Two electrons and a fixed charge of −1 in a cavity of radius 2, lowest ¹Pᵉ state: a lower bound from the local energy, built term by term

Electrons 1 and 2 move around a fixed centre of charge −1. Their distances from it are a and b, and from each other u, and ∇ acts on the coordinates of both. A hard wall confines them to a ≤ 2 and b ≤ 2. E is the lowest level with orbital angular momentum 1 and even parity whose spatial wave function is symmetric in 1 and 2. In atomic units
  H = −∇²/2 + V, with V = 1/a + 1/b + 1/u.
A large variational calculation gives E ≈ 12.6849 (computed). The task is to prove a lower bound without a basis set.

Use Hylleraas's coordinates s = a + b, t = a − b and u. Let p = ab, and let c = (a² + b² − u²)/(2ab) be the cosine of the angle at the centre. So V = 1/u + s/p, and the configurations are |t| ≤ u ≤ s, with a ≤ 2 and b ≤ 2. The Cartesian coordinates x₁, y₁, x₂, y₂ are measured from the centre. The lowest state with angular momentum 0 about the z axis is unique and has no nodes beyond those that its symmetry forces, so it is χ times a function of s, t and u that is even in t, where χ = (x₁y₂ − y₁x₂)st. As ∇²χ = 0, ∇²(χf) = χΔf, where Δf = ∇²f + 2∇χ·∇f/χ. Then
  |∇s|² = 2, |∇t|² = 2, |∇u|² = 2, ∇s·∇t = 0, ∇s·∇u = s(1 − c)/u, ∇t·∇u = t(1 + c)/u, Δs = 4/s + 4s/p, Δt = 4/t − 4t/p, Δu = 12/u.

The local energy of φ = χ exp(−S) is
  W = Hφ/φ = V + ΔS/2 − |∇S|²/2.
For any state ψ of this form, integration by parts gives ⟨ψ|H − W|ψ⟩ = ∫|∇ψ − ψ∇φ/φ|²/2 ≥ 0, so E ≥ inf W (Barta's inequality). Here S must be finite inside the region. It may have cusps, but no kink across a surface, which would add a delta function to W. W is concave in the coefficients of S, so optimizing them is a convex problem with one constraint for each configuration, and only a few constraints are active. Adding a multiple of f to S changes W at the rate Δf/2 − ∇S·∇f. It can raise the best bound by at most its coefficient times the sum of these rates, weighted by the active constraints' Lagrange multipliers. Limits are for ε → 0⁺. Where W diverges, the constraint is that its leading coefficient is not negative, and the rates are those of that coefficient. The rates use the printed coefficients. Multipliers and optimized values are only computed. The multipliers add up to 1, apart from those where W diverges, and negligible ones are left out. “Proved” means that W ≥ the bound, with its denominators cleared, was verified rigorously for all configurations by Bernstein subdivision. Proved bounds are rounded down, and the gaps and their percentages come from the bounds and E as printed.

Start with S = αs + βu + γ(ln(4 − a²) + ln(4 − b²)), for which
  W = 2α/s + (6β + 1)/u − β² + (2α + 1)s/p − 5γ/(4 − a²) − 2γa/(s(4 − a²)) − 2γa/(t(4 − a²)) − 2γa²/(4 − a²)² − 5γ/(4 − b²) − 2γb/(s(4 − b²)) + 2γb/(t(4 − b²)) − 2γb²/(4 − b²)² − (α − γa/(4 − a²) − γb/(4 − b²))² − (γb/(4 − b²) − γa/(4 − a²))² − βs(1 − c)(α − γa/(4 − a²) − γb/(4 − b²))/u − βt(1 + c)(γb/(4 − b²) − γa/(4 − a²))/u.
With γ = −1, β = −0.08 and α = 1, E ≥ 9.8 is proved, which leaves a gap of 2.9 to the computed E.
At the optimum, the active constraints are:
  (1) s = 2.45, t = 0, u = 1.92 (103° apart as seen from the centre): multiplier 1
  (2) s = 2, t = 2 − ε, u = 2 (electron 2 at the centre, electron 1 at the wall, in line on opposite sides of the centre): ε²W → −2γ² − 2γ, multiplier 1.8

Each new term comes from a scan of simple ones, with constants sized from the variational wave function. Every candidate in turn is added, with all the coefficients roughly optimized, and one is picked by how much of the gap it closes, with a penalty for a long Δf. The other candidates shown are sampled afterwards, favouring those that gain, but leaving out any that beat it or nearly tie. Pairs of the candidates shown are tried too, though some may be skipped. A pair is kept only if it looks clearly better than those tried that include the term picked and have no tiny coefficient. The search also tries dropping a term that it added earlier, or changing any constant in it. These tries are reported only when they are adopted.

Round 1. About 110 candidates are tried for a term δf, including these:
  f = ln(0.5 + s − u), Δf = 4/(s(0.5 + s − u)) − 12/(u(0.5 + s − u)) + 4s/(p(0.5 + s − u)) − 4/(0.5 + s − u)² + 2s(1 − c)/(u(0.5 + s − u)²).
  f = a² + b², Δf = 28.
  f = t²/(5 + u), Δf = 12/(5 + u) − 8t²/(p(5 + u)) − 4t²(4 + c)/(u(5 + u)²) + 4t²/(5 + u)³.
  f = t², Δf = 12 − 8t²/p.
  f = s²t², Δf = 12s² + 12t².
  f = ln(2 + s − u), Δf = 4/(s(2 + s − u)) − 12/(u(2 + s − u)) + 4s/(p(2 + s − u)) − 4/(2 + s − u)² + 2s(1 − c)/(u(2 + s − u)²).
  f = t²/(5 + u)², Δf = 12/(5 + u)² − 8t²/(p(5 + u)²) − 8t²(4 + c)/(u(5 + u)³) + 12t²/(5 + u)⁴.
With all the coefficients optimized again:
  f | rates at (1), (2) | weighted sum | best δ | bound
  ln(0.5 + s − u) | −0.34, 0 | −0.34 | no gain (meaning under about 1% of what is left to gain)
  a² + b² | 4.6, 0 | 4.6 | 0.64 | 12.36
  t²/(5 + u) | 0.87, 0 | 0.87 | 2.0 | 11.46
  t² | 6, 0 | 6 | 0.32 | 11.72
  s²t² | 36, 0 | 36 | 0.056 | 11.50
  ln(2 + s − u) | −0.042, 0 | −0.042 | no gain
  t²/(5 + u)² | 0.13, 0 | 0.13 | 12 | 11.14
Keep a² + b², so that S = αs + βu + γ(ln(4 − a²) + ln(4 − b²)) + δ(a² + b²).
With δ = 0.64, γ = −1, β = −0.1 and α = −0.4, E ≥ 12.35 is proved, which leaves a gap of 0.33.
At the optimum, the active constraints are:
  (1) s = 2.34, t = 0.89, u = 1.64 (79° apart as seen from the centre): multiplier 1
  (2) s = 2, t = 2 − ε, u = 2 (electron 2 at the centre, electron 1 at the wall, in line on opposite sides of the centre): ε²W → −2γ² − 2γ, multiplier 0.82

Round 2. About 100 candidates are tried for a term ηf, including these:
  f = t⁴, Δf = 40t² − 16t⁴/p.
  f = t².
  f = ln(20 + s² + t²), Δf = 16(70 + 3s² + 3t²)/(20 + s² + t²)².
  f = a³ + b³, Δf = 3(9s² + t²)/s.
  f = u²/(5 + s), Δf = 28/(5 + s) − 4s(1 − c)/(5 + s)² − 4u²/(s(5 + s)²) − 4su²/(p(5 + s)²) + 4u²/(5 + s)³.
  f = u²/(5 + u), Δf = 28/(5 + u) − 20u/(5 + u)² + 4u²/(5 + u)³.
One more from the sample is left out, because its weighted sum of rates is unreliable.
With all the coefficients optimized again:
  f | rates at (1), (2) | weighted sum | best η | bound
  t⁴ | 3.2, 0 | 3.2 | 0.0011 | 12.36
  t² | −2.0, 0 | −2 | −0.016 | 12.38
  ln(20 + s² + t²) | −0.031, 0 | −0.031 | −4.9 | 12.51
  a³ + b³ | 0.15, 0 | 0.15 | no gain
  u²/(5 + s) | 0.22, 0 | 0.22 | 0.059 | 12.37
  u²/(5 + u) | 0.18, 0 | 0.18 | 0.11 | 12.37
Keep ln(20 + s² + t²), so that S = αs + βu + γ(ln(4 − a²) + ln(4 − b²)) + δ(a² + b²) + η ln(20 + s² + t²).
With η = −5, δ = 1.02, γ = −1, β = −0.09 and α = −0.33, E ≥ 12.501 is proved, which leaves a gap of 0.18.
At the optimum, the active constraints are:
  (1) s = 2.51, t = 0.78, u = 1.76 (83° apart as seen from the centre): multiplier 0.86
  (2) s = 1.2, t = 0, u = 1.2 (in line on opposite sides of the centre): multiplier 0.14
  (3) s = 2, t = 2 − ε, u = 2 (electron 2 at the centre, electron 1 at the wall, in line on opposite sides of the centre): ε²W → −2γ² − 2γ, multiplier 0.74

Round 3. About 90 candidates are tried for a term ζf, including these:
  f = s²u, Δf = 4s²(4 − c)/u + 12u + 8s²u/p.
  f = u³/(5 + s)³, Δf = 48u/(5 + s)³ − 18su(1 − c)/(5 + s)⁴ − 12u³/(s(5 + s)⁴) − 12su³/(p(5 + s)⁴) + 24u³/(5 + s)⁵.
  f = s², Δf = 12 + 8s²/p.
  f = t²/(2 + s)³, Δf = 12/(2 + s)³ − 8t²/(p(2 + s)³) − 12t²/(s(2 + s)⁴) − 12st²/(p(2 + s)⁴) + 24t²/(2 + s)⁵.
  f = t²/(1 + s), Δf = 12/(1 + s) − 8t²/(p(1 + s)) − 4t²/(s(1 + s)²) − 4st²/(p(1 + s)²) + 4t²/(1 + s)³.
With all the coefficients optimized again:
  f | rates at (1), (2), (3) | weighted sum | best ζ | bound
  s²u | −5.52, 33.4, 0 | −0.071 | no gain
  u³/(5 + s)³ | 0.0077, 0.060, 0 | 0.015 | 0.61 | 12.515
  s² | −4.2, 19, 0 | −0.95 | −0.015 | 12.510
  t²/(2 + s)³ | 0.0055, 0.18, 0 | 0.030 | 2.8 | 12.565
  t²/(1 + s) | −0.012, 2.7, 0 | 0.37 | 0.17 | 12.532
Keep t²/(2 + s)³, so that S = αs + βu + γ(ln(4 − a²) + ln(4 − b²)) + δ(a² + b²) + η ln(20 + s² + t²) + ζt²/(2 + s)³.
With ζ = 2.7, η = −7.6, δ = 1.159, γ = −1, β = −0.094 and α = −0.188, E ≥ 12.563 is proved, which leaves a gap of 0.12.
At the optimum, the active constraints are:
  (1) s = 2.67, t = 0, u = 1.56 (72° apart as seen from the centre): multiplier 0.54
  (2) s = 1.7, t = 0, u = 1.7 (in line on opposite sides of the centre): multiplier 0.25
  (3) s = 2.25, t = 1.4, u = 1.97 (104° apart as seen from the centre): multiplier 0.21
  (4) s = 2, t = 2 − ε, u = 2 (electron 2 at the centre, electron 1 at the wall, in line on opposite sides of the centre): ε²W → −2γ² − 2γ, multiplier 0.19
  (5) s = 1.4 + ε, t = 1.4, u = 1.4 (electron 2 at the centre, in line on the same side of the centre): εW → 4α − 38500ζ/83521 + 2, multiplier 0.013

Round 4. About 90 candidates are tried for a term κf, including these:
  f = u²/(5 + s).
  f = t²u/s², Δf = 4t²(3 + 2c)/(s²u) + 12u/s² + 4t²u/s⁴ − 16t²u/(s²p).
  f = t².
  f = t²/u, Δf = −4t²(3 + c)/u³ + 12/u − 8t²/(up).
  f = ln(0.3 + a) + ln(0.3 + b), Δf = 4/(a(0.3 + a)) + 2/(s(0.3 + a)) + 2/(t(0.3 + a)) − 1/(0.3 + a)² + 4/(b(0.3 + b)) + 2/(s(0.3 + b)) − 2/(t(0.3 + b)) − 1/(0.3 + b)².
  f = a⁴ + b⁴, Δf = 22(s² + t²).
  f = t⁴/s³, Δf = 40t²/s³ + 12t⁴/s⁵ − 28t⁴/(s³p).
With all the coefficients optimized again:
  f | rates at (1), (2), (3), (4), (5) | weighted sum | best κ | bound
  u²/(5 + s) | 0.66, 0.62, −2.0, 0, −0.19 | 0.089 | no gain
  t²u/s² | 1.3, 3.5, −9.5, 0, −16 | −0.63 | −0.017 | 12.569
  t² | 6, 6, −24, 0, −11 | −0.44 | no gain
  t²/u | 3.8, 3.5, −9.8, 0, −8 | 0.77 | 0.0078 | 12.568
  ln(0.3 + a) + ln(0.3 + b) | −1.59, 1.73, 2.15, 0, 13.3 | 0.20 | 0.11 | 12.572
  a⁴ + b⁴ | 29.7, 26.5, −103, 0, 0 | 1.0 | no gain
  t⁴/s³ | 0, 0, −5.5, 0, −28 | −1.5 | −0.031 | 12.591
Keep t⁴/s³, so that S = αs + βu + γ(ln(4 − a²) + ln(4 − b²)) + δ(a² + b²) + η ln(20 + s² + t²) + ζt²/(2 + s)³ + κt⁴/s³.
With κ = −0.03, ζ = 5, η = −10, δ = 1.29, γ = −1, β = −0.09 and α = −0.049, E ≥ 12.587 is proved, which leaves a gap of 0.098.

So far, S = −0.049s − 0.09u − (ln(4 − a²) + ln(4 − b²)) + 1.29(a² + b²) − 10 ln(20 + s² + t²) + 5t²/(2 + s)³ − 0.03t⁴/s³
gives E ≥ 12.587. The gap is 3.4% of the first one. Optimized, all the terms give 12.591, and leaving out one that was added earlier would give:
  without a² + b²: 12.06
  without ln(20 + s² + t²): 12.38
  without t²/(2 + s)³: 12.513

The search went further. Those steps are left out, as each gained little or was not proved, but they did lead to a better bound. The best one proved is E ≥ 12.608, which leaves a gap of 0.077, and comes from
  S = 0.004s − 0.0916u − (ln(4 − a²) + ln(4 − b²)) + 1.348(a² + b²) − 11.1 ln(20 + s² + t²) + 6t²/(2 + s)³ − 0.04t⁴/s³ − 0.3u/(2 + s)² + 0.006u².